Frustrating spins 1 on a 7-site fragment of the face-centred cubic lattice

All 7 sites have spin s = 1. H = Σ J Sᵢ·Sⱼ over 10 bonds:
J = 1 on 1–2, 2–3, 3–4, 3–5, 4–6, 5–6, 6–7
J = x on 4–5, 4–7, 5–7
As x rises from 0, bound the first point x* at which the ground state's total spin changes.

Bounds are rounded outwards (lower ones down, upper ones up), and the intercepts and slopes of the states' lines are rounded up. Percentages come from the printed bounds.

Write H = A + xB. For x ≤ 0, Lieb–Mattis applies to the sublattices {1,3,6} and {2,4,5,7}, of spins 3×1 = 3 and 4×1 = 4, so S = 1. Let E be the lowest energy with S = 1, and F that of the other 7 sectors. Certified diagonalization (<0.1 s) gives, at x = 0:
S | multiplets | energy ≥ | slope ⟨B⟩ ≤
0 | 36 | −8.425 | 0.209
1 | 91 | −9.477 | 2.834
2 | 105 | −8.832 | 2.833
3 | 84 | −7.316 | 2.867
4 | 49 | −4.882 | 2.851
The 3 sectors left out have energy ≥ −1.719.

Split B into solvable pieces, with S(…) summing spins:
  0.5 S(4,5,7)² ≥ 0
Subtract the squares' s(s+1) terms, 1.5×2 = 3. So B ≥ −3. By Weyl, F ≥ −8.832 − 3x while E's state at x = 0 gives E ≤ −9.476 + 2.834x, so x* ≥ 0.644/5.834 ≥ 0.110.

E and F are concave, so they lie above their chords and below their states' lines ⟨A⟩ + x⟨B⟩. The spin holds while one of E's lines is under F's chords, and has changed once one of F's lines is under E's chords. A coarse scan first finds the spin changed at x = 0.5, so start there.
x = 0.5: E ≥ −8.267 with line −8.754 + 0.976x, and F ≥ −8.435 (S = 0) with line −8.362 − 0.143x.
  −9.476 + 2.834x minus F's chord is −0.644 at 0 and 0.376 at 0.5, so x* ≥ 0.5×0.644/1.02 ≥ 0.31.
  −8.362 − 0.143x minus E's chord is 1.115 at 0 and −0.1665 at 0.5, so x* ≤ 0.5×1.115/1.2815 ≤ 0.44.
x = 0.4: E ≥ −8.426 with line −9.253 + 2.073x, and F ≥ −8.422 (S = 0) with line −8.379 − 0.105x.
  [0, 0.4] is safe: at worst, at 0.4, −8.423 < −8.422.
  −9.253 + 2.073x minus F's chord is −0.0018 at 0.4 and 0.2185 at 0.5, so x* ≥ 0.4 + 0.1×0.0018/0.2203 ≥ 0.4008.
  −8.379 − 0.105x minus E's chord is 0.005 at 0.4 and −0.1645 at 0.5, so x* ≤ 0.4 + 0.1×0.005/0.1695 ≤ 0.4030.
x = 0.404: E ≥ −8.4169 with line −9.242 + 2.0427x, and F ≥ −8.4221 (S = 0) with line −8.3788 − 0.1068x.
  −9.242 + 2.0427x minus F's chord is −0.00292 at 0.4 and 0.0053508 at 0.404, so x* ≥ 0.4 + 0.004×0.00292/0.0082708 ≥ 0.4014.
  −8.3788 − 0.1068x minus E's chord is 0.00448 at 0.4 and −0.0050472 at 0.404, so x* ≤ 0.4 + 0.004×0.00448/0.0095272 ≤ 0.4019.

So 0.4014 ≤ x* ≤ 0.4019. The width is 0.12% of the lower end, and Weyl's bound reached 27% of that end. To first order in x, S = 0 would cross at (−8.425 + 9.477)/(2.834 − 0.209) ≈ 0.401. Classical spins start to cant near 0.333. Further diagonalization finds a ground state with S = 0 at x = 0.403 and 0.5; S = 1 at x = 1, 1.5, 2 and 3; S = 0 at x = 5 and 10.